10 repelling beads joined by 12 springs

Classical beads a to j move in three dimensions. Each of the springs ab, bc, bj, cd, ci, cj, de, ef, eh, ei, fg, fh has the energy r²/2, and each of the 45 pairs of beads adds 1/r³, r being their distance. Springs can cross. Enclose the lowest energy E₀.

Bounds are rounded outwards (lower ones down, upper ones up), the best c down, and energies in other dimensions up. Unless stated otherwise, gaps come from the printed bounds.

For any w > 0, 1/r³ ≥ m(w) − wr²/2 with m = (5/2)(w/3)^(3/5), and equality at w = 3/r⁵. Giving each pair a weight w leaves Σ m(w) plus a quadratic form in the positions, with the matrix Ω = L − L(w), where L is the springs' graph Laplacian and L(w) that of the weights. So Ω ⪰ 0 proves E₀ ≥ Σ m(w).

Equal weights. The degrees are 1, 3, 4, 2, 4, 3, 1, 2, 2, 2, and det(λ − L) = λ(λ − 2)(λ² − 4λ + 1)(λ² − 6λ + 6)(λ⁴ − 12λ³ + 47λ² − 68λ + 30). Its lowest nonzero root, 0.2679, must cover the eigenvalue 10w of L(w), so w = 0.02679 and E₀ ≥ 6.63.

Paths. There are 12, 14, 8, 6, 4, 1 pairs at graph distances D = 1, 2, 3, 4, 5, 6. Try w = c/D⁵. By Cauchy–Schwarz a pair's r² is at most D times the sum of r² along a shortest path, so it loads each spring there by c/D⁴, shared equally among such paths. The loads, divided by c, are
bc ef: 1 + 3/16 + 3/81 + 3/256 + 3/625 + 1/1296 = 1.2418
cd ci de ei: 1 + 3/16 + 3/81 + 3/256 + 2/625 + (1/2)/1296 = 1.2398
ab fg: 1 + 2/16 + 2/81 + 1/256 + 2/625 + 1/1296 = 1.1576
cj eh: 1 + 2/16 + 1/81 + 2/256 + 1/625 = 1.1468
bj fh: 1 + 1/16 = 1.0625
Loads up to 1 keep Ω ⪰ 0, so c ≈ 0.8053. The unrounded c gives m ≈ 1.1356, 0.1420, 0.0421, 0.0177, 0.0091, 0.0053 and E₀ ≥ 16.09. Testing Ω directly allows c = 0.8351, for 16.45.

Free weights. E is convex in the Gram matrix of the beads, so its minimum in 9 dimensions is easy to find, and its unrounded distances give the best w, here rounded down.
pairs | D | r | w | m | r in 3D
ab fg | 1 | 1.288 | 0.844 | 1.16808 | 1.29
bc ef | 1 | 1.327 | 0.729 | 1.06980 | 1.33
bj fh | 1 | 1.253 | 0.972 | 1.27136 | 1.25
cd ci de ei | 1 | 1.341 | 0.69 | 1.03509 | 1.34
cj eh | 1 | 1.289 | 0.842 | 1.16642 | 1.29
ac eg | 2 | 2.575 | 0.0264 | 0.14609 | 2.58
aj gh | 2 | 2.390 | 0.0384 | 0.18292 | 2.39
bd bi df fi | 2 | 2.470 | 0.0326 | 0.16581 | 2.47
ce | 2 | 2.103 | 0.073 | 0.26894 | 2.10
dh dj hi ij | 2 | 2.395 | 0.038 | 0.18178 | 2.40
di | 2 | 1.666 | 0.233 | 0.53961 | 1.67
ad ai dg gi | 3 | 3.593 | 0.005 | 0.05383 | 3.59
be cf | 3 | 3.358 | 0.00702 | 0.06599 | 3.36
ch ej | 3 | 3.258 | 0.00816 | 0.07222 | 3.26
ae cg | 4 | 4.477 | 0.00166 | 0.02778 | 4.47
bf | 4 | 4.610 | 0.00144 | 0.02551 | 4.65
bh fj | 4 | 4.459 | 0.0017 | 0.02818 | 4.40
hj | 4 | 4.402 | 0.00181 | 0.02926 | 4.49
af bg | 5 | 5.704 | 0.000496 | 0.01346 | 5.80
ah gj | 5 | 5.506 | 0.000592 | 0.01496 | 5.37
ag | 6 | 6.781 | 0.000209 | 0.00801 | 6.99
Ω has the diagonal 0.078, 0.379, 0.933, 0.236, 0.933, 0.379, 0.078, 0.059, 0.236, 0.059, and exact elimination finds only the positive pivots 0.08, 0.07, 0.224, 0.07, 0.118, 0.188, 0.0008, 0.001, 0.001. So E₀ ≥ 17.071. Weights of 14 digits (0.01 s) give 17.08331, and with the best of 150 descents in 3D,
17.08331 ≤ E₀ ≤ 17.08350.

Relative to the upper bound, the gap is 61% with equal weights, 5.8% with paths, 3.7% with the best c and 0.0011% with free weights. The relaxed optimum spans 4 dimensions (numerically), with Σx² = 43.1, 2.42, 1.83, 1.39 along its principal axes. The trial has Σx² = 43.8, 3.78, 1.39. Of the gap, from unrounded values, 0.1% is the quadratic form Ω, and the tangents lose 99.9%, led by the rows of ah (33.1%), hj (20.0%) and bh (18.9%). The best energies found in 1D (36.4917) and in 2D (17.1224) obey the same bound.